N–D stretches of 2-aminothiophene, deuterated, with 3 quanta

In 2-aminothiophene (SMILES Nc1cccs1), take 2 N–D bonds that share their N atom (with D in place of H), namely those of the ND₂ group, and no other motion. With Δrᵢ a bond's extension and Morse parameters a = (2.14, 2.16) Å⁻¹, let xᵢ = aᵢΔrᵢ ∈ ℝ, pᵢ = −i∂/∂xᵢ and yᵢ = 1 − exp(−xᵢ). Masses, angles and B3LYP/def2-SVP force constants, rounded, give in cm⁻¹

H = 43.8p₁² + 44.7p₂² − 4.03p₁p₂ + 39800y₁² + 38900y₂² − 180y₁y₂.

With eigenvalues E₀ ≤ E₁ ≤ … counted by multiplicity, enclose the cluster E₆ to E₉, in which the bonds share 3 quanta. All claims are about this model, not about experiment.

Bounds, including derived ones and the highest Ritz value, are rounded outwards (lower ones down, upper ones up), and the fraction paid for each cross term is rounded up. Percentages come from the printed numbers.

Uncoupled, the Morse levels are 2640.636(v + ½) − 43.8(v + ½)² for bond 1 and 2637.294(v + ½) − 44.7(v + ½)² for bond 2. In products of those states the cluster's diagonal energies are 10012.8 for |30⟩; 10182.4 for |21⟩; 10175.5 for |12⟩; 9992.0 for |03⟩. Moving one quantum gives elements such as ⟨30|H|21⟩ = −98.4, ⟨21|H|12⟩ = −113.6 and ⟨12|H|03⟩ = −98.2; for harmonic bonds 1 and 2 with a single quantum it would be −2.015·29.82 − 90/29.82 = −63.1, where 29.82 is the geometric mean of √(39800/43.8) and √(38900/44.7). The eigenvalues of this block are the usual local-mode estimate, and are not bounds.

To count levels, pay for each cross term out of its two squares (2|ab| ≤ a² + b²). That leaves 0.954 of the pᵢ² terms and 0.997 of the yᵢ² terms, so H is at least a sum of Morse oscillators with levels 2575.315(v + ½) − 41.7852(v + ½)² for bond 1 and 2572.055(v + ½) − 42.6438(v + ½)² for bond 2. It gives E₆ ≥ 9757, which is 166 too low. But it has just 10 states with at most 3 quanta, and the lowest of the others, |04⟩, proves E₁₀ ≥ 11987.9.

That is 1666 above the highest Ritz value in those 10 products, 10322.07, so Temple's inequality, with that Ritz vector's variance, gives E₉ ≥ 10312.53. For the other levels it would divide by spacings inside the cluster. Lehmann's method needs only the outer gap: if (H − λ)(H − 11987.9) is negative on a j-dimensional space, then E_(10−j) > λ. The table gives the distance between Lehmann's and Ritz's bounds before rounding (but with their floating-point margins), for three levels and for the widest in the cluster, which is also given relative to the cluster's spread of 395.

quanta in the basis | functions | E₀ | E₆ | E₉ | widest | widest/spread | time
≤ 3 | 10 | 0.0012 | 6.7 | 9.5 | 9.5 | 2.4% | 20 ms
≤ 5 | 21 | 7.9×10⁻⁶ | 1.2 | 0.37 | 1.2 | 0.30% | 30 ms
≤ 7 | 36 | 2.4×10⁻⁷ | 0.010 | 0.0073 | 0.010 | 0.0025% | 40 ms
≤ 9 | 55 | 1.5×10⁻⁷ | 0.00019 | 0.00016 | 0.00024 | 6.1×10⁻⁵% | 30 ms

The best enclosures are 2616.18579 ≤ E₀ ≤ 2616.18580 and the following. The last column is the Ritz state's weight on products with all quanta in one bond, uncertified.

level | enclosure | block's eigenvalue | which is | weight
E₆ | [9923.48503, 9923.48523] | 9925.82 | too high | 0.66
E₇ | [9973.09148, 9973.09173] | 9975.57 | too high | 0.90
E₈ | [10137.5840, 10137.5843] | 10140.34 | too high | 0.35
E₉ | [10318.6011, 10318.6014] | 10320.99 | too high | 0.08

The same calculation encloses the lower clusters. The lowest 2 levels of a cluster span [120.05, 120.06] with 1 quantum, [84.467, 84.468] with 2 and [49.606, 49.607] with 3. So for these N–D bonds the span provably shrinks from 1 to 3 quanta.

Gaps and ratios use the printed bounds unless stated. Intermediate decimals and uncertified values are each rounded from full precision.